One qubit and two modes with transverse and tilted coupling

With Pauli matrices X, Y, Z and untruncated oscillators a and b, in units of a's quantum,
H = 1.5Z + a†a + 2b†b + 0.8X(a + a†) + (X + 0.5Z)(b + b†).
Bound the ground energy E from below, by sums of squares and by constraints on the ground state's moments.

Bounds are rounded outwards (lower ones down, upper ones up). Gaps and percentages come from the printed numbers, unless stated otherwise.

H is real. A Ritz state with up to 10 quanta gives E ≤ −2.08821797, which is S ≈ 0.588 below the uncoupled level at −1.500. Dropping the squares A†A with A = 0.8X + a and 2A†A with A = 0.5X + 0.25Z + b leaves −1.265 + 1.5Z, so E ≥ −2.7650, a gap of 1.2 S.

Any other squares A†A may be dropped too, if what remains acts on the qubit alone. Letting A combine a, a†, b, b† and qubit operators of the same symmetry gives −2.1730, closing 87% of that gap. Further terms in A, the best pair first, with the runners-up in brackets:
Za and Za†: −2.1368, 93% closed (in their place, the pair with Zb would reach about −2.1464 and that with Xa −2.1533).
Xb and Xb†: −2.1156, 96% closed (in their place, the pair with iYa would reach about −2.1232 and that with Zb −2.1287).
Xa and Xa†: −2.0967, 99% closed (in their place, the pair with iYb would reach about −2.1094 and that with Zb −2.1135).

Pruned and rounded, such a certificate is H = R + Σ Qᵢⱼvᵢ†vⱼ, with Q positive semidefinite and given by its lower triangle:
v = (X, iY, Z, a, b, b†, Za, Za†),
Q = [0.93; −0.75, 0.93; 0.17, 0, 0.17; 0, 0, 0, 0.01; 0.84, −0.16, 0.53, 0, 1.94; 0.16, −0.16, −0.03, 0, 0, 0.06; −0.23, 0.56, −0.03, 0, 0.08, 0.01, 0.87; −0.23, 0.24, 0.03, 0, −0.01, −0.08, 0, 0.12].
Expanding reproduces H's terms with oscillators, here up to adjoints:
Xa: 0.56 + 0.24 = 0.8
Xb: 0.84 + 0.16 = 1
Zb: 0.53 − 0.03 = 0.5
a†a: 0.01 + 0.87 + 0.12 = 1
b†b: 1.94 + 0.06 = 2
a: −0.03 + 0.03 = 0
iYa: 0.23 − 0.23 = 0
iYb: 0.16 − 0.16 = 0
Zab: −0.01 + 0.01 = 0
Zb†a: 0.08 − 0.08 = 0
What remains is R = −2.21, so E ≥ −2.21. This short version closes 82% of the first gap.

Allowing every A that is linear in the oscillators is the same as minimizing ⟨H⟩ over moments of degree 2 with all ⟨A†A⟩ ≥ 0, and gives −2.0963. An eigenstate also has ⟨[H, O]⟩ = 0, which that optimum violates. Of the most violated cases, these four gain most, with shares from unrounded bounds:
[H, Za] = −0.8iY − Za − 1.6i(Ya² + Ya†a) − 2i(Yab + Yb†a) has the mean 0.048. Imposed alone, it closes 7.1% of what is left.
[H, Zb] = −0.5 − iY − 2Zb − 1.6i(Yab + Ya†b) − 2i(Yb² + Yb†b) has the mean 0.040. Imposed alone, it closes 3.8% of what is left.
[H, iYa] = −0.8Z + 3Xa − iYa − 1.6(Za² + Za†a) + Xab + Xb†a − 2(Zab + Zb†a) has the mean 0.055. Imposed alone, it closes 2.7% of what is left.
[H, Xa] = −0.8 − Xa + 3iYa + i(Yab + Yb†a) has the mean 0.018. Imposed alone, it closes 1.2% of what is left.
A ground state has ⟨O†[H, O]⟩ ≥ 0 as well, since O cannot lower its energy. The cases that limit the fourth moments are
O = a²: ⟨1.6Xa†²a + 2a†²a²⟩ ≤ 0.
O = ab: ⟨Xa†b†a + 0.5Za†b†a + 0.8Xa†b†b + 3a†b†ab⟩ ≤ 0.
O = b²: ⟨2Xb†²b + Zb†²b + 4b†²b²⟩ ≤ 0.

In the table O runs over the products whose commutator fits the degree, and ⟨Oᵢ†[H, Oⱼ]⟩ is a positive matrix.
constraints | moments | lower bound | gap/S | time
degree 2: squares | 32 | −2.0963 | 0.014 | 9 ms
and [H, O] | 32 | −2.0916 | 0.0058 | 9 ms
and O†[H, O] | 32 | −2.0916 | 0.0058 | 20 ms
degree 4: squares alone | 145 | −2.0963 | 0.014 | 60 ms
and O†[H, O] for O = a², ab, b² | 145 | −2.08859 | 6.3e-4 | 40 ms
and [H, O] | 145 | −2.08834 | 2.1e-4 | 50 ms
and O†[H, O] | 145 | −2.08821809 | 2.0e-7 | 90 ms
Squares of degree 4 alone gain nothing, as their quartic terms cannot cancel. The solver's residuals are bounded with the ground state's ‖aᵏψ‖ ≤ 0.8ᵏ and ‖bᵏψ‖ ≤ 0.75ᵏ, which follow from taking those powers for O. Maximizing ⟨H⟩ under the last row's constraints gives E ≤ −2.0882163 with no trial state.

With ⟨H⟩ held below the Ritz bound, the sixth row encloses these moments of the equal mixture of ground states:
moment | first row's optimum (uncertified) | proved
⟨Z⟩ | −0.782 | [−0.7926, −0.7922]
⟨Xa⟩ | −0.358 | [−0.3391, −0.3387]
⟨Xb⟩ | −0.330 | [−0.3206, −0.3203]
⟨Zb⟩ | −0.280 | [−0.2868, −0.2863]
⟨a²⟩ | 0.286 | [0.2710, 0.2713]
⟨a†a⟩ | 0.187 | [0.1733, 0.1738]
⟨b†b⟩ | 0.201 | [0.1981, 0.1985]